An interlayer exciton above a metal gate

The carriers' planes are d = 1 apart, and the nearer is 2 from the gate, so v = 1/√(r² + 1) − 1/√(r² + 25). In excitonic units the relative motion in the continuum plane has H = −½∇² + V, with V = −v. Enclose E, the lowest level with angular momentum m = 0.

Bounds are rounded outwards (lower ones down, upper ones up), and coefficients so as to raise the parabola. Gaps and percentages come from the printed numbers.

Near 0, v ≈ 0.8, and far out v ≈ 12/r³. Since V ≥ −1/r, the Coulomb level with no nodes, n = 1/2, gives E ≥ −1²/(2·0.5²) = −2. V is concave in r², so it lies below the parabola −0.5212 + 0.07099r² that touches at r = 1.6. Its frequency is ω = √0.14198, so E ≤ −0.5212 + ω ≤ −0.1443.

The positive function ψ = (r + 0.74)^(0.5698) exp(−0.77r) has
  Hψ/ψ = V − 0.29645 + 0.823746/(r + 0.74) + 0.12256398/(r + 0.74)².
Interval arithmetic shows that this exceeds −0.298 everywhere, so by Barta's theorem E does too.
Some values, each from the unrounded v:
r | r·v | V | parabola | Hψ/ψ
0.05 | 0.0399 | −0.799 | −0.521 | 0.144
0.2 | 0.156 | −0.781 | −0.518 | −0.0622
0.4 | 0.292 | −0.729 | −0.510 | −0.209
0.8 | 0.467 | −0.583 | −0.476 | −0.293
1 | 0.511 | −0.511 | −0.450 | −0.294
2 | 0.523 | −0.262 | −0.237 | −0.241
3 | 0.434 | −0.145 | 0.118 | −0.212
4 | 0.345 | −0.0864 | 0.615 | −0.204
8 | 0.144 | −0.0180 | 4.02 | −0.219

Temple's E ≥ ⟨H⟩ − variance/(ρ − ⟨H⟩) needs a floor ρ under all but one level of m = 0. Counting nodes in a staircase below V gives ρ = −0.006. The trial φ = (1 + 0.91r)exp(−0.91r) has Hφ = (0.8281 − 0.3767855r)exp(−0.91r) + Vφ, so ⟨H⟩ ≈ 0.1380 − 0.3834 = −0.2454, the first term being kinetic, with variance 8.130e-4. Subtracting 8.130e-4/0.2394 gives E ≥ −0.2488.

Lehmann's and Ritz's bounds from (1 + αr)exp(−αr), with a geometric sequence of α chosen afresh in each row. The moments (uncertified) are Ritz's, and the variance is that of the mixture with the highest Temple bound. Gaps are relative to the binding at the best upper bound.
functions | first α | ratio | ⟨r⟩ | ⟨v⟩ | variance | lower | upper | gap/binding | seconds, given the α
1 | 0.91 | – | 1.71 | 0.383 | 8.1e-4 | −0.2488 | −0.2453 | 0.014 | 0.02
2 | 1 | 2 | 1.62 | 0.396 | 1.4e-4 | −0.24591 | −0.24532 | 0.0024 | 0.03
3 | 0.88 | 1.5 | 1.67 | 0.390 | 1.7e-5 | −0.245709 | −0.245664 | 1.8e-4 | 0.03
5 | 0.7 | 1.3 | 1.67 | 0.390 | 1.3e-6 | −0.2456809 | −0.2456757 | 2.1e-5 | 0.04
8 | 0.6 | 1.3 | 1.67 | 0.390 | 1.8e-8 | −0.245675929 | −0.245675907 | 9.0e-8 | 0.07

So −0.245675929 ≤ E ≤ −0.245675907. Half of the variance comes from r < 0.25 with one function, and from r < 8.2 with 8. Relative to the binding energy, the earlier lower bounds fall short of the best upper one by 714% (Coulomb) and 21% (Barta).

Varying d:
d | parabola | lower | upper
0.35 | −0.231 | −0.56662 | −0.56661
0.7 | −0.179 | −0.33873 | −0.33872
1 | −0.1443 | −0.24568 | −0.24567
1.4 | −0.1109 | −0.17466 | −0.17465
2.8 | −0.0534 | −0.07644 | −0.07643